Exactly solvable pieces for the spin-1 Heisenberg model on a modulated kagome lattice, J = (−1, 1, 1, 1/3)

Spins 1 sit on an infinite kagome lattice with a periodic pattern of couplings. Its 2D cell has six sites (A1 to A4, B, C), and C(−1,0) is C shifted by (−1,0) cells. Each cell's twelve bonds form four symmetry classes:
class 1, J₁ = −1: A1–A2, A3–A4 (making dimers)
class 2, J₂ = 1: A1–B, A2–B, A3–B, A4–B (making four-arm stars)
class 3, J₃ = 1: A1–C, A2–C(−1,0), A3–C(0,−1), A4–C(−1,−1) (making four-arm stars)
class 4, J₄ = 1/3: A1–A2(1,0), A3–A4(1,0) (making dimers)
H = Σ J Sᵢ·Sⱼ counts each bond once, with ħ = 1. Bound the ground-state energy per site, e.

Decimal bounds are rounded outwards (lower ones down, upper ones up). Gaps and percentages come from the printed numbers.

Let cₖ be the mean of ⟨S·S⟩ over class k. The classes have 1/3, 2/3, 2/3 and 1/3 bonds per site, so e = −(1/3)c₁ + (2/3)c₂ + (2/3)c₃ + (1/9)c₄. An operator inequality on a small piece, averaged over its symmetry copies, constrains c₁, c₂, c₃ and c₄ in any state. Minimizing e under such constraints gives a lower bound. A piece's sites are numbered as listed, and a sum of spins shares its letter with its quantum number.

Single bonds allow −2 ≤ c₁, c₂, c₃, c₄ ≤ 1, so e ≥ −29/9, with the optimum c = (1, −2, −2, −2).

Stars.
(a) On the three-arm star {A1, B, C, A2(1,0)}, K = S₂+S₃+S₄ and T = S₁+K give S₁·K = (1/2)T(T+1) − (1/2)K(K+1) − 1, with minimum −4 at (K, T) = (3, 2) (next −3 at (2, 1), then −2 at (1, 0)). Its bonds 1–2 (class 2), 1–3 (class 3) and 1–4 (class 4) give c₂ + c₃ + c₄ ≥ −4, which the last optimum's −6 violates.
(b) On the four-arm star {B, A1, A2, A3, A4}, K = S₂+S₃+S₄+S₅ and T = S₁+K give S₁·K = (1/2)T(T+1) − (1/2)K(K+1) − 1, with minimum −5 at (K, T) = (4, 3) (next −4 at (3, 2), then −3 at (2, 1)). Its four bonds of class 2 give 4c₂ ≥ −5, which the last optimum's −8 violates.
(c) The four-arm star {C, A1, A2(1,0), A3(0,1), A4(1,1)} has the levels of (b). Its four bonds of class 3 give 4c₃ ≥ −5, which the last optimum's −8 violates.
By c₁ ≤ 1, (a), (b) and (c), e = (1/3)(−c₁) + (1/9)(c₂ + c₃ + c₄) + (5/36)(4c₂) + (5/36)(4c₃) ≥ −1/3 − 4/9 − 25/36 − 25/36 = −13/6, now at c = (1, −5/4, −5/4, −3/2).

Simplices.
(d) On the triangle {A1, C, A2(1,0)}, T = S₁+S₂+S₃ gives S₁·S₂ + S₁·S₃ + S₂·S₃ = (1/2)T(T+1) − 3, with minimum −3 at T = 0 (next −2 at 1, then 0 at 2). Its bonds 1–2, 2–3 (class 3) and 1–3 (class 4) give 2c₃ + c₄ ≥ −3, which the last optimum's −4 violates.
By c₁ ≤ 1, (b), (c) and (d), e = (1/3)(−c₁) + (1/6)(4c₂) + (1/9)(4c₃) + (1/9)(2c₃ + c₄) ≥ −1/3 − 5/6 − 5/9 − 1/3 = −37/18, now at c = (1, −5/4, −5/4, −1/2).

Pieces with weighted inner bonds.
(e) On the bow tie {C, A1, A2(1,0), A3(0,1), A4(1,1)}, K = S₂+S₃, L = S₄+S₅, M = K+L and T = S₁+M give 2S₁·M + S₄·S₅ + S₂·S₃ = T(T+1) − M(M+1) + (1/2)L(L+1) + (1/2)K(K+1) − 6, with minimum −8 at (K, L, M, T) = (1, 1, 2, 1), (1, 2, 3, 2) and (2, 2, 4, 3) (next −7 at (0, 1, 1, 0) and (0, 2, 2, 1)), up to swapping like groups of sites. Its bonds 1–2, 1–3, 1–4, 1–5 (class 3) and 2–3, 4–5 (class 4), counted with their weights, give 8c₃ + 2c₄ ≥ −8, which the last optimum's −11 violates.
By c₁ ≤ 1, c₄ ≤ 1, (b) and (e), e = (1/3)(−c₁) + (1/18)(−c₄) + (1/6)(4c₂) + (1/12)(8c₃ + 2c₄) ≥ −1/3 − 1/18 − 5/6 − 2/3 = −17/9, now at c = (1, −5/4, −5/4, 1).

Trial states give upper bounds.
Put B and C down and A1, A2, A3 and A4 up in every cell. Then 0 of 2, 4 of 4, 4 of 4 and 0 of 2 bonds are antiparallel, so c = (1, −1, −1, 1) and e ≤ −14/9 < −1.5555.
On each antiparallel bond, with i up and j down, now apply exp(−2iθ SˣᵢSʸⱼ), and write s = sin θ, u = cos θ. These gates commute, and a partner of spin S shortens a site's mean spin by u^(2S). Summing 2S over a site's partners gives m = 4 (A1, A2, A3, A4) and 8 (B, C). With g = uᵐ⁻¹, a gated bond's ⟨S·S⟩ is multiplied by gᵢgⱼ + s(gᵢ + gⱼ), and any other's by u^(2S) for each partner that its ends don't share:
  c₁ = u⁴
  c₂ = −u¹⁰ − su³ − su⁷
  c₃ = −u¹⁰ − su³ − su⁷
  c₄ = u⁴
At s = 0.17, c ≈ (0.94304, −1.17971, −1.17971, 0.94304) and e ≤ −1.7825.

Each row keeps the pieces above it, except in the last column. Gaps run from the exact fractions above to the −1.7825 of the gated state, relative to its magnitude.
pieces added | inequalities kept for these pieces (the strongest for each left side) | e ≥ | gap | e ≥ from these and single bonds
single bonds | 8 | −3.2223 | 81% | −3.2223
stars | 13 | −2.1667 | 22% | −2.1667
simplices | 2 | −2.0556 | 15% | −2.8889
pieces with weighted inner bonds | 53 | −1.8889 | 6.0% | −1.8889
The last column also rests on:
  2c₁ + 8c₂ ≥ −8, from weights 2 (1–2, 1–3, 1–4, 1–5) and 1 (2–3, 4–5) on the bow tie {B, A1, A2, A3, A4}
  for simplices, e = (1/3)(−c₁) + (2/3)c₂ + (4/9)c₃ + (1/9)(2c₃ + c₄) ≥ −1/3 − 4/3 − 8/9 − 1/3 = −26/9
  for pieces with weighted inner bonds, e = (1/2)(−c₁) + (1/18)(−c₄) + (1/12)(2c₁ + 8c₂) + (1/12)(8c₃ + 2c₄) ≥ −1/2 − 1/18 − 2/3 − 2/3 = −17/9
Of the inequalities kept in all rows together, 62 aren't printed above, as no bound in the table needs them.

So −1.8889 ≤ e ≤ −1.7825. The gated state leaves slack 0.0570 in c₁ ≤ 1, 0.0570 in c₄ ≤ 1, 0.2812 in (b) and 0.4484 in (e). Multiplied by 1/3, 1/18, 1/6 and 1/12, that is 18%, 3%, 44% and 35% of the gap of 0.1064. With e ≤ −1.7825, single bonds and the lettered inequalities force c₁ ≥ 0.680; −1.250 ≤ c₂ ≤ −1.090; −1.250 ≤ c₃ ≤ −0.771; c₄ ≥ −0.915. Separable pairs have c₂ ≥ −1, so there are entangled bonds in class 2.